Ground state of 6 particles with the Coulomb repulsion 1/r on an open cylinder

6 identical classical particles lie on the cylinder ρ = 1, 0 ≤ z ≤ 4 (ρ is the distance from the z axis). Each of the 15 pairs adds v = 1/r, with r the straight-line distance. Enclose the lowest energy E₀ over all configurations.

Bounds, including the cost of any other n, are rounded outwards (lower ones down, upper ones up). Gaps come from the printed bounds, and shares of the gap are rounded so that they add up.

The tangent in r² at r = 3.46 gives v ≥ 0.43352 − 0.012071r² (rounded outwards). All points lie in a ball of squared radius 5, so Σ_pairs r² ≤ 180, and E₀ ≥ 4.33. A regular 6-gon at ρ = 1 has the distances 1, 1.732, 2. Unrounded, they give v = 1.00, 0.577, 0.500, so E₀ ≤ 10.97.

The best of 600 numerical descents (point group D3d), with its particles grouped by place on the meridian, and with distances and energies from the unrounded positions:
particles | ρ | z | azimuths φ (°) | nearest r | Σv within
3 | 1 | 0 | 0 120 240 | 1.732 | 1.7321
3 | 1 | 4 | 60 180 300 | 1.732 | 1.7321
Pairs between rows add 2.1260. The total, verified and rounded up, gives E₀ ≤ 5.591.

Let K(x, x′) = Σ_m K_m(s, s′) cos m(φ − φ′), s being the place on the meridian. If each K_m is a positive semidefinite form in a few functions of s, then Σ_ij K, with i = j included, is a sum of squares. Subtracting it and sharing the one-body terms among the pairs gives E₀ ≥ 15 min [v − 2K(x, x′) + W(x) + W(x′)] with W = −K(x, x)/5. With functions adapted to the trial configuration above, a semidefinite program picks K at sampled positions, and the minimum is then bounded rigorously on small cells that cover all positions. Its dual, the relaxed optimum, is a pair distribution that no configuration need have. The table gives its (uncertified) particle count and mean z in zones cut midway between the rows above. Gaps are relative to 6a|v′(a)| = 3.47, with a = 1.73 the median nearest distance.
functions for m = 0, 1, … | relaxed optimum | lower bound | gap | seconds
3 1 | 3 at ≈0, 3 at 4 | 5.161 | 12% | 5.2
4 3 | 3 at 0.26, 3 at 3.74 | 5.518 | 2.1% | 5.5
5 4 3 | 3 at 0.32, 3 at 3.68 | 5.562 | 0.84% | 5.4
7 6 5 3 1 | 3.49 at 0.57, 2.51 at 3.99 | 5.562 | 0.84% | 5.9
10 8 8 7 5 4 | 3.49 at 0.57, 2.51 at 3.99 | 5.567 | 0.69% | 6.1

Of the best kernel's gap of 0.024 (with shares from unrounded values), 86% is the trial's Σ_ij K, led by m = 0 (86%). Passing from sampled positions to whole cells loses 1%, and the rest is pairs above the minimum.

The number n of particles with z < 2 is 3 in the trial and 2.51 in the best kernel's relaxed optimum. Adding up the table's zones by their means would give 3.49, but the cut runs through a zone. Once n is fixed, pairs with two, one or no particles there can have separate minima. For n = 3 a new kernel gives 3 × 0.371145 + 9 × 0.371146 + 3 × 0.371145 ≥ 5.567. One more kernel is made for n = 0 to 2 together and one for n = 4 to 6 together (19 s in all), and each n takes the best bound from any kernel, the earlier ones included:
n | E, at least
0 | 6.009
1 | 5.872
2 | 5.646
3 | 5.567
4 | 5.644
5 | 5.880
6 | 6.038
Every ground state thus has n = 3, and any other n costs at least 0.053 more. In all, 5.567 ≤ E₀ ≤ 5.591, a gap of 0.69% against the tangent's 36%.